Quenched free energy of a disordered gas of trimers on a chain

Rods cover three consecutive sites of an infinite chain without overlapping. A step adds a site, with weight u if a rod starts there or v if it is empty. Steps are independently of type A with (u, v) = (1, 2) or B with (u, v) = (2, 1), with probabilities 3/4 and 1/4. Bound γ = lim ⟨ln Z⟩/N = −βf per step.

Bounds are rounded outwards (lower ones down, upper ones up), and the gaps between them come from the printed numbers.

The state is how many further sites are already covered, 0, 1 or 2. From the old state (row) to the new (column), the transfer matrices are A = [2 0 1; 1 0 0; 0 1 0] and B = [1 0 2; 1 0 0; 0 1 0].

By Jensen, averaging Z itself bounds γ from above: (3/4)A + (1/4)B = [7 0 5; 4 0 0; 0 4 0]/4 has the characteristic polynomial 4λ³ − 7λ² − 5 and top eigenvalue 2.0480, so γ ≤ 0.7169. Multiplying each type's matrix by some c > 0 only adds ⟨ln c⟩ to γ, but can improve this annealed bound (Morita). Annealing shifts the types' frequencies to 0.804 and 0.196, and c = (3, 4) counters that. It gives [22 0 17; 13 0 0; 0 13 0]/4, with eigenvalue 6.5472, and subtracting (3/4) ln 3 + (1/4) ln 4 leaves γ ≤ 0.7086. Such weights on runs of 2, 3 and 4 steps give 0.708385, 0.708342 and 0.7083308. From below, ln Z is convex in the entries' logarithms, so each entry may be replaced by its geometric mean: [1.6818 0 1.1892; 1 0 0; 0 1 0] has eigenvalue 1.9839, and γ ≥ 0.6850.

End the product of matrices with the column e = (4, 2, 1), which doesn't change γ. A step M after the k steps W multiplies Z by a weighted mean of the ratios of WMe's components to We's, whatever came earlier. So the mean logarithms of the least and greatest ratio bound γ.
k = 0: Ae = (9, 4, 2): 2 to 9/4; Be = (6, 4, 2): 3/2 to 2. So (3/4) ln 2 + (1/4) ln(3/2) ≤ γ ≤ (3/4) ln(9/4) + (1/4) ln 2, or 0.621 ≤ γ ≤ 0.782.
k = 1: AAe = (20, 9, 4): 2 to 9/4; ABe = (14, 6, 4): 3/2 to 2; BAe = (13, 9, 4): 2 to 9/4; BBe = (10, 6, 4): 3/2 to 2. So (3/4) ln 2 + (1/4) ln(3/2) ≤ γ ≤ (3/4) ln(9/4) + (1/4) ln 2, or 0.621 ≤ γ ≤ 0.782.
k = 2: AAAe = (44, 20, 9): 11/5 to 9/4; AABe = (32, 14, 6): 3/2 to 8/5; ABAe = (30, 13, 9): 15/7 to 9/4; ABBe = (24, 10, 6): 3/2 to 12/7; BAAe = (28, 20, 9): 28/13 to 9/4; BABe = (22, 14, 6): 3/2 to 22/13; BBAe = (21, 13, 9): 21/10 to 9/4; BBBe = (18, 10, 6): 3/2 to 9/5. So 0.683 ≤ γ ≤ 0.734.
k = 3: AAAAe = (97, 44, 20): 11/5 to 20/9; AAABe = (70, 32, 14): 14/9 to 8/5; AABAe = (69, 30, 13): 15/7 to 13/6; AABBe = (54, 24, 10): 5/3 to 12/7; ABAAe = (65, 28, 20): 28/13 to 20/9; ABABe = (50, 22, 14): 14/9 to 22/13; ABBAe = (51, 21, 13): 21/10 to 13/6; ABBBe = (42, 18, 10): 5/3 to 9/5; BAAAe = (62, 44, 20): 11/5 to 20/9; BAABe = (44, 32, 14): 14/9 to 8/5; BABAe = (48, 30, 13): 15/7 to 24/11; BABBe = (36, 24, 10): 18/11 to 12/7; BBAAe = (46, 28, 20): 28/13 to 20/9; BBABe = (34, 22, 14): 14/9 to 22/13; BBBAe = (39, 21, 13): 21/10 to 13/6; BBBBe = (30, 18, 10): 5/3 to 9/5. So 0.697 ≤ γ ≤ 0.720.

Gaps are relative to the plain annealed bound's excess over the last row's midpoint, 0.0086.
k | sequences | γ ≥ | γ ≤ | gap | time
3 | 16 | 0.697 | 0.720 | 267% | <0.01 s
4 | 32 | 0.702 | 0.714 | 140% | <0.01 s
5 | 64 | 0.7067 | 0.7100 | 38% | <0.01 s
6 | 128 | 0.7073 | 0.7095 | 26% | <0.01 s
7 | 256 | 0.70804 | 0.70861 | 6.6% | <0.01 s
8 | 512 | 0.70814 | 0.70850 | 4.2% | <0.01 s
10 | 2,048 | 0.708302 | 0.708357 | 0.64% | 0.02 s
12 | 8,192 | 0.7083249 | 0.7083335 | 0.10% | 0.06 s
14 | 32,768 | 0.7083284 | 0.7083300 | 0.019% | 0.2 s
16 | 131,072 | 0.70832906 | 0.70832936 | 0.0035% | 0.9 s

The periodic chain AABA = [12 8 5; 5 4 2; 2 2 1] grows at 0.6993 per step, below γ. Long pure stretches, with eigenvalues 2.2056 and 1.6956, give 0.7253, above γ.